Diffusion coefficient of a lattice gas whose particles have two internal states

Each site of an infinite chain is empty (0) or holds one particle, in state X or Y. Strings of adjacent sites change at these rates:
X0 ⇌ 0X: 1 both ways
X0 ⇌ 0Y: 1 both ways
0X ⇌ Y0: 1 both ways
In equilibrium the sites are independent, and 0, X, Y have probabilities 1/7, 3/7, 3/7. Particles are conserved, so there is no gap: if nothing else is conserved, hydrodynamics predicts that a wave of small wave number k relaxes at the rate Dk². Bound the Green–Kubo coefficient D.

Bounds are rounded outwards (lower ones down, upper ones up). Percentages come from the printed bounds, and the one after “at least” is rounded down.

The density is 6/7, and the particle number's variance per site is χ = 6/49. By the Varadhan–Spohn formula, Dχ is the infimum of ΣPc(d + δG)². The sum is over the forward moves, of probability P, rate c and particle displacement d, and δG is the change in any weighted count G of local patterns. G = 0 gives Dχ ≤ (3/49) + (3/49) + (3/49) = 9/49, so D ≤ 3/2.

Upper bounds. Let N count a pattern, with * for any site. Scaling one count optimally removes b²/A, where b = ΣPc·d·δG and A = ΣPc·δG². For G = N(XY) − N(YX), the flux Pc splits by (d, δG) as (−1, −1): 36/2401, (−1, 0): 75/2401, (−1, 1): 36/2401, (1, −1): 36/2401, (1, 0): 123/2401, (1, 1): 108/2401, (1, 2): 27/2401. The distinct gains from a pattern of up to 3 sites that contains no 0, alone or less its mirror image:
G | b | A | D ≤
N(XY) | 9/343 | 135/2401 | 1.400
N(XXY) | 27/2401 | 0.02961 | 1.466
N(XY) − N(YX) | 18/343 | 324/2401 | 1.334
N(XXY) − N(YXX) | 54/2401 | 0.06334 | 1.435
Together, N(XY) − N(YX), N(X*Y) − N(Y*X) and N(XXY) − N(YXX) have A = [[324/2401,−180/2401,216/16807], [−180/2401,432/2401,864/16807], [216/16807,864/16807,0.06334]] and b = (18/343, 0, 54/2401). The weights −A⁻¹b = (−0.460, −0.152, −0.138) remove b·A⁻¹b, and give D ≤ 1.278.

Lower bounds. Take other reversible rates a, of either sign, on the same moves, such that forward minus backward rates in a window equal h(window less its last site) − h(window less its first). Then ΣPa·δG = 0 for every G, and Cauchy–Schwarz gives Dχ ≥ (ΣPad)²/Σ(Pa²/c).
With each rule padded to 2 sites, take a = 1 for X0→0Y, −1 for 0X→Y0, and otherwise 0. Then h = [X] + [Y], where brackets test a pattern. So Dχ ≥ (6/49)²/(6/49), and D ≥ 1.
With each rule padded to 4 sites, take a = 4 for 0X00→00X0, 2 for 0X0X→00XX, 2 for 0X0Y→00XY, 2 for XX00→X0X0, 2 for YX00→Y0X0, 3 for 0X00→00Y0, 4 for 0X0X→00YX, 4 for 0X0Y→00YY, 2 for XX00→X0Y0, 3 for XX0X→X0YX, 3 for XX0Y→X0YY, 2 for YX00→Y0Y0, 3 for YX0X→Y0YX, 3 for YX0Y→Y0YY, −3 for 00X0→0Y00, −2 for 00XX→0Y0X, −2 for 00XY→0Y0Y, −4 for X0X0→XY00, −3 for X0XX→XY0X, −3 for X0XY→XY0Y, −4 for Y0X0→YY00, −3 for Y0XX→YY0X, −3 for Y0XY→YY0Y, and otherwise 0. Then h = 7[*X*] − 3[*XX] − 3[*XY] + 3[*Y*] + [*YX] + [*YY] + [X*X] + [X*Y] − 3[XX*] + 2[XXX] + 2[XXY] + [XY*] − 2[XYX] − 2[XYY] + [Y*X] + [Y*Y] − 3[YX*] + 2[YXX] + 2[YXY] + [YY*] − 2[YYX] − 2[YYY]. So Dχ ≥ (138/343)²/(2910/2401), and D ≥ 529/485.

Optimizing over all patterns, or all such rates, within a window:
sites | independent choices of a | D ≥ | D ≤ | seconds
2 | 1 | 1.000 | 1.334 | 0.01
3 | 1 | 1.000 | 1.275 | 0.01
4 | 4 | 1.0909 | 1.247 | 0.05
5 | 8 | 1.091 | 1.232 | 0.7
6 | 29 | 1.129 | – | 0.5

So 1.129 ≤ D ≤ 1.232, a width of 8.4% of the upper bound. The uncorrelated estimate G = 0 is too high by at least 21%. With the same rates at other densities (a on 5 sites, G on 4):
density | bound from G = 0 | D ≥ | D ≤
2/5 | 1.500 | 1.334 | 1.415
2/3 | 1.500 | 1.200 | 1.332
18/19 | 1.500 | 1.034 | 1.195
54/55 | 1.500 | 1.012 | 1.173